Frustrating spins 1 and 5/2 on a 7-site fragment of the face-centred cubic lattice

Sites 1, 2, 7 have spin s = 1; sites 3, 4, 5, 6 have spin s = 5/2. H = Σ J Sᵢ·Sⱼ over 10 bonds:
J = 1 on 1–5, 2–3, 3–7, 4–7, 5–7, 6–7
J = −1 on 3–4, 3–6, 4–6
J = x on 3–5
As x rises from 0, bound the first point x* at which the ground state's total spin changes.

Bounds are rounded outwards (lower ones down, upper ones up), and the intercepts and slopes of the states' lines are rounded up. Percentages come from the printed bounds.

Write H = A + xB. For x ≤ 0, Lieb–Mattis applies to the sublattices {1,2,7} and {3,4,5,6}, of spins 3×1 = 3 and 4×5/2 = 10, so S = 7. Let E be the lowest energy with S = 7, and F that of the other 13 sectors. Certified diagonalization (0.5 s) gives, at x = 0:
S | multiplets | energy ≥ | slope ⟨B⟩ ≤
3 | 567 | −29.167 | −5.830
4 | 571 | −31.970 | −4.759
5 | 510 | −33.402 | −1.565
6 | 408 | −34.725 | 1.867
7 | 293 | −35.994 | 5.613
8 | 189 | −33.667 | 5.896
9 | 108 | −31.159 | 5.799
10 | 53 | −28.174 | 5.945
The 6 sectors left out have energy ≥ −25.232.

Split B into solvable pieces:
  S₃·S₅ ≥ −(5/2)×(5/2 + 1) = −8.75
So B ≥ −8.75. By Weyl, F ≥ −34.725 − 8.75x while E's state at x = 0 gives E ≤ −35.993 + 5.613x, so x* ≥ 1.268/14.363 ≥ 0.0882.

E and F are concave, so they lie above their chords and below their states' lines ⟨A⟩ + x⟨B⟩. The spin holds while one of E's lines is under F's chords, and has changed once one of F's lines is under E's chords. A coarse scan first finds the spin changed at x = 0.5, so start there.
x = 0.5: E ≥ −33.531 with line −35.336 + 3.613x, and F ≥ −34.775 (S = 4) with line −31.639 − 6.269x.
  −35.993 + 5.613x minus F's chord is −1.268 at 0 and 1.5885 at 0.5, so x* ≥ 0.5×1.268/2.8565 ≥ 0.22.
  −31.639 − 6.269x minus E's chord is 4.355 at 0 and −1.2425 at 0.5, so x* ≤ 0.5×4.355/5.5975 ≤ 0.39.
x = 0.3: E ≥ −34.399 with line −35.865 + 4.891x, and F ≥ −34.346 (S = 6) with line −34.521 + 0.587x.
  [0, 0.3] is safe: at worst, at 0.3, −34.397 < −34.346.
  −35.865 + 4.891x minus F's chord is −0.0517 at 0.3 and 1.3555 at 0.5, so x* ≥ 0.3 + 0.2×0.0517/1.4072 ≥ 0.3073.
  −34.521 + 0.587x minus E's chord is 0.0541 at 0.3 and −0.6965 at 0.5, so x* ≤ 0.3 + 0.2×0.0541/0.7506 ≤ 0.3145.
x = 0.32: E ≥ −34.3017 with line −35.8395 + 4.8059x, and F ≥ −34.3345 (S = 6) with line −34.4893 + 0.4841x.
  −35.8395 + 4.8059x minus F's chord is −0.05173 at 0.3 and 0.032888 at 0.32, so x* ≥ 0.3 + 0.02×0.05173/0.084618 ≥ 0.3122.
  −34.4893 + 0.4841x minus E's chord is 0.05493 at 0.3 and −0.032688 at 0.32, so x* ≤ 0.3 + 0.02×0.05493/0.087618 ≤ 0.3126.

So 0.3122 ≤ x* ≤ 0.3126. The width is 0.13% of the lower end, and Weyl's bound reached 28% of that end. To first order in x, S = 6 would cross at (−34.725 + 35.994)/(5.613 − 1.867) ≈ 0.339. Classical spins start to cant near 0.283. Further diagonalization finds a ground state with S = 6 at x = 0.314; S = 4 at x = 0.5, 1, 1.5, 2, 3, 5 and 10.